Limits on short-range order in an alloy on the Shastry–Sutherland lattice

The infinite Shastry–Sutherland lattice has sites (1,−2), (−2,−1), (2,1), (−1,2), repeated with periods (6,0) and (0,6), with metric R² = x² + y². A fraction θ of the sites hold solute atoms (n = 1), and the rest host atoms (n = 0). Each symmetry class of pairs has a mean P = ⟨nᵢnⱼ⟩ and a Warren–Cowley parameter α = (P − θ²)/(θ − θ²).

class | R² | example | pairs per site
1 | 8 | (4,−1) to (2,1) | 1/2
2 | 10 | (2,1) to (−1,2) | 2
3 | 20 | (−2,−1) to (2,1) | 1
7 | 58 | (−5,−2) to (2,1) | 2

Bound α₇ from both sides, over all arrangements with (θ, α₁, α₂, α₃) = (1/2, −1, 0, −1), (2/5, −0.4, −0.35, 0.1), (1/2, −0.7, −0.15, −0.15) or (2/5, −0.4, −0.1, −0.05).

An inequality that holds in every state of a small cluster can be averaged over all the cluster's symmetry images. That makes it a linear constraint on the moments (θ, P₁, P₂, P₃, P₇) in any configuration, periodic or not. Below, a, b, c, … are the values on a cluster's sites, in order, and brackets give the classes of their pairs. Coexisting domains of periodic structures attain any weighted mean of their moments.

For (1/2, −1, 0, −1), P = (1 + α)/4.
Trivially P₁ ≥ 0, so α₁ ≥ −1. Let I be solute atoms only where x ≡ 1 mod 3 (4-site cell), with moments (1/2, 0, 1/4, 0, 1/4). Pure I attains it.
On the pair a (4,−1), b (2,1) [in class 1], L₁ = ⟨b(1−a)⟩ = θ − P₁ ≥ 0.
P₁ = θ − L₁ ≤ 1/2, so α₁ ≤ 1. Let II be the pure host, with moments (0, 0, 0, 0, 0). Let III be the pure solute, with moments (1, 1, 1, 1, 1). The mixture (1/2) II + (1/2) III attains it.

Now fix α₁ = −1, so that P₁ = 0.
On the triangle a (2,1), b (−1,2), c (1,4) [bc in class 1; ab, ac in 2], the integer N = a+b+c has ⟨N⟩ = 3θ and ⟨N²⟩ = 3θ + 2P₁ + 4P₂, so (N−1)(N−2) ≥ 0 gives L₂ = 1 − 3θ + P₁ + 2P₂ ≥ 0.
P₂ = (3θ + L₂ − 1 − P₁)/2 ≥ 1/4, so α₂ ≥ 0. Pure I attains it.
On the sites of L₂, (b+c−a)(b+c−a−1) ≥ 0 gives L₃ = θ + P₁ − 2P₂ ≥ 0.
P₂ = (θ + P₁ − L₃)/2 ≤ 1/4, so α₂ ≤ 0. Pure I attains it.

Now fix α₂ = 0, so that P₁ = 0 and P₂ = 1/4.
Trivially P₃ ≥ 0, so α₃ ≥ −1. Pure I attains it.
On (−2,−1), (2,1) [in class 3], L₄ = ⟨b(1−a)⟩ = θ − P₃ ≥ 0.
P₃ = θ − L₄ ≤ 1/2, so α₃ ≤ 1. Let IV be solute atoms only where 3x + y ≡ 1, 11 mod 12 (8-site cell), with moments (1/2, 0, 1/4, 1/2, 1/4). Pure IV attains it.

Now fix α₃ = −1, so that P₁ = 0, P₂ = 1/4 and P₃ = 0.
On (−2,−1), (2,1), (5,2) [bc in 2; ab in 3; ac in 7], (a+b+c−1)(a+b+c−2) ≥ 0 gives L₅ = 1 − 3θ + P₂ + P₃ + P₇ ≥ 0.
P₇ = 3θ + L₅ − 1 − P₂ − P₃ ≥ 1/4, so α₇ ≥ 0. Pure I attains it.
On the sites of L₅, (a+b−c)(a+b−c−1) ≥ 0 gives L₆ = θ − P₂ + P₃ − P₇ ≥ 0.
P₇ = θ − P₂ + P₃ − L₆ ≤ 1/4, so α₇ ≤ 0. Pure I attains it. That forces α₇ = 0.

For (2/5, −0.4, −0.35, 0.1), P = (4 + 6α)/25, so P₁ = 8/125, P₂ = 19/250 and P₃ = 23/125.
Trivially P₇ ≥ 0, so α₇ ≥ −2/3. Let V be solute atoms only where y ≡ 1, 5 mod 9 (12-site cell), with moments (1/3, 0, 0, 1/6, 0). Let VI be solute atoms only where y ≡ 0, 1 mod 5 (20-site cell), with moments (2/5, 0, 1/10, 1/10, 0). Let VII be solute atoms only at (−2,−13), (4,−13), (10,−13), (−5,−8), (1,−8), (7,−8), (10,−7), (−7,−4), (5,−4), (1,−2), (7,−2), (2,1), (−7,2), (−1,2), (5,2), (−4,7), (2,7), (8,7), (−7,8), (−2,11), (10,11), (−4,13), (2,13), (1,16), with periods (18,0), (0,30) (60-site cell), with moments (2/5, 1/15, 1/10, 1/5, 0). Let VIII be solute atoms only at (−2,−7), (10,−7), (2,−5), (−7,−4), (1,−2), (7,−2), (−2,−1), (2,1), (−7,2), (−1,2), (7,4), (−2,5), (2,7), (8,7), (−7,8), (7,10), with periods (18,0), (0,18) (36-site cell), with moments (4/9, 0, 1/6, 2/9, 1/18). Let IX be solute atoms only where x ≡ 1 mod 2 (4-site cell), with moments (1/2, 1/2, 0, 1/2, 0). The mixture (24/125) V + (2/5) VI + (6/25) VII + (9/125) VIII + (12/125) IX only reaches −13/20.
On a (1,−2), b (2,1), c (−1,2), d (1,4), e (−2,5), add these lines, whose means follow the arrows:
  −(b + c + d) → −3θ
  cd → P₁
  ab + bc + bd + ce + de → 5P₂
  −ae → −P₇
Over 2⁵ states the least sum is −1, so L₇ = 1 − 3θ + P₁ + 5P₂ − P₇ ≥ 0.
P₇ = 1 − 3θ + P₁ + 5P₂ − L₇ ≤ 61/250, so α₇ ≤ 7/20. Let X be solute atoms only where 3x − 5y ≡ 1, 7, 29, 35 mod 36 (24-site cell), with moments (1/3, 0, 1/24, 1/8, 5/24). Let XI be solute atoms only at (−1,−4), (5,−4), (−2,−1), (2,1), (1,4), (7,4), with periods (12,0), (0,12) (16-site cell), with moments (3/8, 0, 1/16, 3/16, 3/16). Let XII be solute atoms only where y ≡ 1, 4, 8, 11 mod 15 (20-site cell), with moments (2/5, 0, 1/10, 1/10, 3/10). Let XIII be solute atoms only where y ≡ 1, 5, 8, 10 mod 12 (8-site cell), with moments (1/2, 1/4, 1/8, 1/4, 3/8). The mixture (24/125) X + (56/125) XI + (3/25) XII + (28/125) XIII + (2/125) IX attains it. These bounds on α₇ span 61% of a lone pair's range, −2/3 to 1.

For (1/2, −0.7, −0.15, −0.15), P = (1 + α)/4, so P₁ = 3/40, P₂ = 17/80 and P₃ = 17/80.
P₇ = 3θ + L₅ − 1 − P₂ − P₃ ≥ 3/40, so α₇ ≥ −7/10. Let XIV be solute atoms only where y ≡ 1, 2, 7 mod 9 (12-site cell), with moments (1/2, 0, 1/4, 1/6, 1/12). The mixture (1/40) I + (33/40) XIV + (3/20) IX attains it.
On (4,−1), (−1,2), (1,4) [bc in 1; ab, ac in a further class 5, with R² = 34], (b+c−a)(b+c−a−1) ≥ 0 gives θ + P₁ − 2P₅ ≥ 0. On a (1,−2), b (4,−1), c (2,1), d (8,1), e (1,4) [bc in 1; ab, ac, ce in 2; bd in 3; be in 5; ae, cd in a further class 6, with R² = 36; ad, de in 7], N = a+b+c−d+e has ⟨N⟩ = 3θ and ⟨N²⟩ = 5θ + 2P₁ + 6P₂ − 2P₃ − 4P₇ + 2P₅, so (N−1)(N−2) ≥ 0 gives 1 − 2θ + P₁ + 3P₂ − P₃ − 2P₇ + P₅ ≥ 0. Adding these two with weights 1 and 2 cancels P₅ and leaves L₈ = 2 − 3θ + 3P₁ + 6P₂ − 2P₃ − 4P₇ ≥ 0.
P₇ = (2 − 3θ + 3P₁ + 6P₂ − 2P₃ − L₈)/4 ≤ 63/160, so α₇ ≤ 23/40. Let XV be solute atoms only where y ≡ 1, 4, 5, 8, 11, 16 mod 18 (12-site cell), with moments (1/2, 0, 1/4, 1/6, 5/12). The mixture (51/80) XV + (1/16) IV + (3/10) XIII attains it. These bounds on α₇ span 64% of a lone pair's range, −1 to 1.

For (2/5, −0.4, −0.1, −0.05), P = (4 + 6α)/25, so P₁ = 8/125, P₂ = 17/125 and P₃ = 37/250.
On a (2,−5), b (−5,−2), c (1,−2), d (−2,−1), e (2,1), f (−1,2), g (5,2), k (−2,5), add:
  −(a + b + g + k) → −4θ
  −(ac + bd + eg + fk) → −4P₂
  2(ab + ag + bk + gk) + af + be + ck + dg → 12P₇
Over 2⁸ states the least sum is −2, so L₉ = 1 − 2θ − 2P₂ + 6P₇ ≥ 0.
P₇ = (2θ + 2P₂ + L₉ − 1)/6 ≥ 3/250, so α₇ ≥ −37/60. Let XVI be solute atoms only where y ≡ 1, 2 mod 9 (12-site cell), with moments (1/3, 0, 1/6, 0, 0). Let XVII be solute atoms only where x − y ≡ 1, 3, 5, 11, 19 mod 24 (16-site cell), with moments (3/8, 1/4, 1/8, 0, 0). Let XVIII be solute atoms only where x − y ≡ 1, 3, 5, 7, 9, 11 mod 24 (16-site cell), with moments (1/2, 1/2, 3/8, 1/4, 1/8). The mixture (91/500) XVI + (23/375) XVII + (31/50) VII + (61/500) XIV + (11/750) XVIII attains it.
On a cluster of 13 sites, optimized weights (not listed), checked on all 2¹³ states, give L₁₀ = 104θ + 30P₁ + 67P₂ − 60P₃ − 141P₇ ≥ 0.
P₇ = (104θ + 30P₁ + 67P₂ − 60P₃ − L₁₀)/141 ≤ 1823/5875, so α₇ ≤ 883/1410. Let XIX be solute atoms only at (5,−4), (−2,−1), (2,1), (7,4), with periods (12,0), (0,12) (16-site cell), with moments (1/4, 0, 0, 1/8, 1/8). The mixture (9/125) II + (6/125) XIX + (39/50) XII + (6/125) XIII + (13/250) III only reaches 5/8. These bounds on α₇ span 75% of a lone pair's range, −2/3 to 1.

The searches whose results were kept took 1 s.